Two-electron density-matrix bounds for SiCSi⁻ with Si1–C at 2.1 Å, (7e, 8o)

The model geometry is linear, with these bond lengths in Å: each Si–C 1.72. From there Si1–C is set to 2.1 Å, the pieces moving rigidly. H is the Coulomb Hamiltonian of 7 electrons in the 8 natural orbitals of a ²B₁ CASSCF/def2-SVP solution, with 14 inner orbitals (10 a₁, 2 b₁, 2 b₂) kept full. This finite model is defined by its integrals in double precision, and its lower bounds say nothing about the continuum.

Orbitals (C2v labels; main atomic weights):
1 (a₁): σ(Si1–C); Si1 3p 41%, C 2p 36%
2 (b₁): π(Si–C); C 2p 50%, Si2 3p 38%
3 (b₂): π(Si–C); C 2p 51%, Si2 3p 28%
4 (b₁): π on Si1; Si1 3p 81%, Si2 3p 17%
5 (b₁): π*(Si2–C); C 2p 49%, Si2 3p 43%
6 (b₂): mixed π; Si1 3p 71%, Si2 3p 23%
7 (b₂): π*(Si2–C); Si2 3p 46%, C 2p 45%
8 (a₁): σ*(Si1–C); Si1 3p 51%, C 2p 22%

The determinant Φ with occupations |22210000⟩ and unpaired spins up lies at −615.3486 hartree. E is H's lowest doublet eigenvalue, in millihartree (mEh) from there, and −E will be called the correlation energy. How closely does each positivity condition bound E, and what does it forbid?

Energy bounds are rounded outwards (lower ones down, upper ones up). The gaps and percentages that follow come from the printed numbers, and are rounded down where marked ≥.

⟨H⟩ is linear in the one- and two-electron density matrices (the moments), so its minimum under conditions that every state obeys is a lower bound, here certified in interval arithmetic. The minimizing moments are called the optimum. With annihilators a, occupations n = a†a and their total N, ⟨B†B⟩ ≥ 0 for any linear combination B of monomials aa (D), a†a† (Q) or a†a (G). For aaa (T1) or a†aa (T2), the three-electron terms cancel in ⟨B†B + BB†⟩ ≥ 0. With S_z = S = 1/2, the sum rules are ⟨X(N↑ − 4)⟩ = ⟨X(N↓ − 3)⟩ = ⟨XS₊⟩ = 0 for X = 1 or a†a. They fix 6 ↑↑, 12 ↑↓ and 3 ↓↓ electron pairs, and 6, 20 and 10 hole pairs. The 840 distinct moments fill blocks of these sizes.
operators | A₁ | A₂ | B₁ | B₂
D, Q, ΔS_z = 0 | 22 | 18 | 12 | 12
D, Q, ΔS_z = ±1 | 7 | 9 | 6 | 6
G, ΔS_z = 0 | 44 | 36 | 24 | 24
G, ΔS_z = ±1 | 22 | 18 | 12 | 12
T1, ΔS_z = ±1/2 | 50 | 54 | 60 | 60
T1, ΔS_z = ±3/2 | 12 | 18 | 13 | 13
T2, ΔS_z = ±1/2 | 166 | 162 | 204 | 204
T2, ΔS_z = ±3/2 | 50 | 54 | 60 | 60

H couples Φ by V = 100 mEh to a function with occupations |20212000⟩ that lies Δ = 502 above it, so those two alone reach about Δ/2 − √(V² + Δ²/4) = −19. Full CI (602 ²B₁ functions) gives a state Ψ with the leading weights |22210000⟩ 0.855, |20212000⟩ 0.020, |22010200⟩ 0.019, |21111010⟩ 0.018, |21211000⟩ 0.012, |22010020⟩ 0.010 and occupations 1.951, 1.895, 1.872, 1.005, 0.099, 0.074, 0.057, 0.047. Another doublet lies only about 25 mEh higher, so an optimum may resemble a mixture of states more than Ψ. Ψ proves E ≤ −114.15 and is numerically exact, so a lower bound's gap to that is its own slack. Among cheaper upper bounds, CISD (75 functions) gives −100.5, CISDT (253 functions) gives −106.3 and CISDTQ (469 functions) gives −113.59, with excitations counted by orbital occupations.

In the ladder, Pauli caps each spin orbital at one electron. An eigenvalue is the least value of a condition's mean square over B with coefficients of norm 1, and the last column has those below −10⁻⁵ of the next two conditions, at each optimum.
conditions | E ≥ | gap | gap over −E | seconds | eigenvalues
D | −1542 | 1427.85 | 1251% | 0.3 | Q −2.4, G −8.7
D+Pauli | −1356 | 1241.85 | 1088% | 0.3 | Q −1.0, G −4.3
DQ | −862 | 747.85 | 655% | 0.3 | G −2.1, T1 −0.48
DG | −139.1 | 24.95 | 22% | 0.4 | Q −0.060, T1 −0.061
DQG | −135.6 | 21.45 | 19% | 0.5 | T1 −0.033, T2 −0.043
DQG+T1 | −124.67 | 10.52 | 9.2% | 0.8 | T2 −0.016
DQG+T2 | −116.46 | 2.31 | 2.0% | 5.7 | T1 −0.0018
DQG+T1+T2 | −116.39 | 2.24 | 2.0% | 6.4 | –

D alone lets orbital 1 [σ(Si1–C)] hold 3.30 electrons, and Pauli closes 13% of the D gap.

The D+Pauli optimum violates Q, for example on orbital 1 [σ(Si1–C)]. For B = a†₁↑a†₁↓, B†B = (1−n₁↑)(1−n₁↓) = 1 − n₁↑ − n₁↓ + n₁↑n₁↓ has the mean 0.012 in Ψ, but −0.902 in that optimum. In all, Q closes 40% of the D+Pauli gap. Imposing this inequality alone gives E ≥ −1299, or 12% of the gain from Q.

The DQ optimum violates G, for example on orbitals 3 [π(Si–C)], 4 [π on Si1] and 7 [π*(Si2–C)]. Take B₁ = a†₇↑a₄↓ and B₂ = a†₃↑a₄↓.
rounded mean of | Ψ | DQ
B₁†B₁ = n₄↓(1−n₇↑) = n₄↓ − n₄↓n₇↑ | 0.026 | −0.027
B₂†B₂ = (1−n₃↑)n₄↓ = n₄↓ − n₃↑n₄↓ | 0.009 | −0.118
B₁†B₂ = −n₄↓a†₃↑a₇↑ | 0.002 | 0.506
The last column's −0.118 for B₂ is already impossible, and the cross term makes it worse. For B = B₁ − B₂, ⟨B†B⟩ = −0.027 − 0.118 − 2×0.506 = −1.157, against 0.031 in Ψ. In all, G closes 97% of the DQ gap. Imposing this 2×2 block alone gives E ≥ −858, or 0.6% of the gain from G. All of G on these 3 orbitals gives E ≥ −841, or 2.9% of that gain.

The DG optimum violates Q, for example on orbitals 2, 3 [π(Si–C)], 4 [π on Si1] and 6 [mixed π]. Take B₁ = a†₂↑a†₃↑ and B₂ = a†₄↑a†₆↑.
rounded mean of | Ψ | DG
B₁†B₁ = (1−n₂↑)(1−n₃↑) = 1 − n₂↑ − n₃↑ + n₂↑n₃↑ | 0.005 | 0.004
B₂†B₂ = (1−n₄↑)(1−n₆↑) = 1 − n₄↑ − n₆↑ + n₄↑n₆↑ | 0.016 | 0.001
B₁†B₂ = a₃↑a₂↑a†₄↑a†₆↑ = a†₄↑a†₆↑a₃↑a₂↑ | 0.001 | −0.011
In the last column the cross term's size exceeds the Cauchy–Schwarz limit √(0.004×0.001) = 0.002. For B = B₁ + B₂, ⟨B†B⟩ = 0.004 + 0.001 − 2×0.011 = −0.017, against 0.023 in Ψ. In all, Q closes 14% of the DG gap. Imposing this 2×2 block alone gains next to nothing. All of Q on these 4 orbitals gains next to nothing.

The DQG optimum violates T1, for example on orbitals 2 [π(Si–C)], 4 [π on Si1] and 5 [π*(Si2–C)]. For B = a₅↑a₄↑a₂↑ (braces are anticommutators), {B†, B} = n₂↑n₄↑n₅↑ + (1−n₂↑)(1−n₄↑)(1−n₅↑) = 1 − n₂↑ − n₄↑ − n₅↑ + n₂↑n₄↑ + n₂↑n₅↑ + n₄↑n₅↑ has the mean 0.003 in Ψ, but −0.023 in that optimum. In all, T1 closes 51% of the DQG gap. Imposing this inequality alone gives E ≥ −135.2, or 3.7% of the gain from T1. All of T1 on these 3 orbitals gives E ≥ −134.6, or 9.1% of that gain.

The DQG optimum violates T2, for example on orbitals 2 [π(Si–C)], 4 [π on Si1] and 5 [π*(Si2–C)]. Take B₁ = a†₄↓a₅↑a₄↑ and B₂ = a†₄↓a₅↑a₂↑.
rounded mean of | Ψ | DQG
{B₁†, B₁} = n₄↑(1−n₄↓)n₅↑ + (1−n₄↑)n₄↓(1−n₅↑) = n₄↓ − n₄↑n₄↓ + n₄↑n₅↑ − n₄↓n₅↑ | 0.044 | 0.030
{B₂†, B₂} = n₂↑(1−n₄↓)n₅↑ + (1−n₂↑)n₄↓(1−n₅↑) | 0.010 | −0.003
{B₁†, B₂} = [(1−n₄↓)n₅↑ − n₄↓(1−n₅↑)]a†₄↑a₂↑ = −(n₄↓ − n₅↑)a†₄↑a₂↑ | −0.010 | −0.024
The last column's −0.003 for B₂ is already impossible, and the cross term makes it worse. For B = B₁ + B₂, ⟨B†B + BB†⟩ = 0.030 − 0.003 − 2×0.024 = −0.021, against 0.034 in Ψ. In all, T2 closes 89% of the DQG gap. Imposing this 2×2 block alone gives E ≥ −135.4, or 1.0% of the gain from T2. All of T2 on these 3 orbitals gives E ≥ −135.2, or 2.1% of that gain.

The DQG+T1 optimum violates T2, for example on orbitals 1 [σ(Si1–C)], 2 [π(Si–C)], 5 [π*(Si2–C)] and 8 [σ*(Si1–C)]. Take B₁ = a†₂↓a₅↑a₁↑ and B₂ = a†₁↓a₈↑a₁↑.
rounded mean of | Ψ | DQG+T1
{B₁†, B₁} = n₁↑(1−n₂↓)n₅↑ + (1−n₁↑)n₂↓(1−n₅↑) = n₂↓ − n₁↑n₂↓ + n₁↑n₅↑ − n₂↓n₅↑ | 0.0512 | 0.0564
{B₂†, B₂} = n₁↑(1−n₁↓)n₈↑ + (1−n₁↑)n₁↓(1−n₈↑) | 0.0039 | 0.0028
{B₁†, B₂} = −[n₁↑ + (1−n₁↑)]a†₁↓a†₅↑a₈↑a₂↓ = −a†₁↓a†₅↑a₈↑a₂↓ | −0.0100 | −0.0147
In the last column the cross term's size exceeds the Cauchy–Schwarz limit √(0.0564×0.0028) = 0.0126. For B = B₁ + 3B₂, ⟨B†B + BB†⟩ = 0.0564 + 9×0.0028 − 6×0.0147 = −0.0066, against 0.0263 in Ψ. In all, T2 closes 79% of the DQG+T1 gap. Imposing this 2×2 block alone gains next to nothing. All of T2 on these 4 orbitals gives E ≥ −124.51, or 1.9% of the gain from T2.

The optima's moments, here and above, are uncertified. In this selection, n with no arrow counts both spins, and S is an orbital's spin.
rounded mean of | Ψ | DQG+T1+T2 | DQG+T1 | DQG | DQ
n₁ | 1.951 | 1.948 | 1.937 | 1.930 | 1.135
n₂ | 1.895 | 1.885 | 1.865 | 1.826 | 1.085
n₃ | 1.872 | 1.858 | 1.847 | 1.840 | 1.090
n₄ | 1.005 | 0.996 | 0.967 | 0.929 | 0.964
n₅ | 0.099 | 0.106 | 0.111 | 0.114 | 0.739
n₆ | 0.074 | 0.095 | 0.149 | 0.220 | 0.845
n₇ | 0.057 | 0.063 | 0.073 | 0.084 | 0.632
n₈ | 0.047 | 0.049 | 0.052 | 0.058 | 0.510
a†₅↑a†₅↓a₂↓a₂↑ | −0.142 | −0.143 | −0.154 | −0.156 | −0.073
a†₆↑a†₆↓a₃↓a₃↑ | −0.135 | −0.134 | −0.145 | −0.167 | −0.100
a†₇↑a†₇↓a₃↓a₃↑ | −0.103 | −0.104 | −0.118 | −0.124 | −0.041
S₃·S₇ | −0.016 | −0.015 | −0.014 | −0.013 | −0.052
S₁·S₈ | −0.013 | −0.012 | −0.013 | −0.011 | 0.001

So −116.39 ≤ E ≤ −114.15. CISD provably holds at least 100.5/135.6 ≥ 74.1% of the correlation energy by DQG, and 100.5/116.39 ≥ 86.3% by DQG+T1+T2.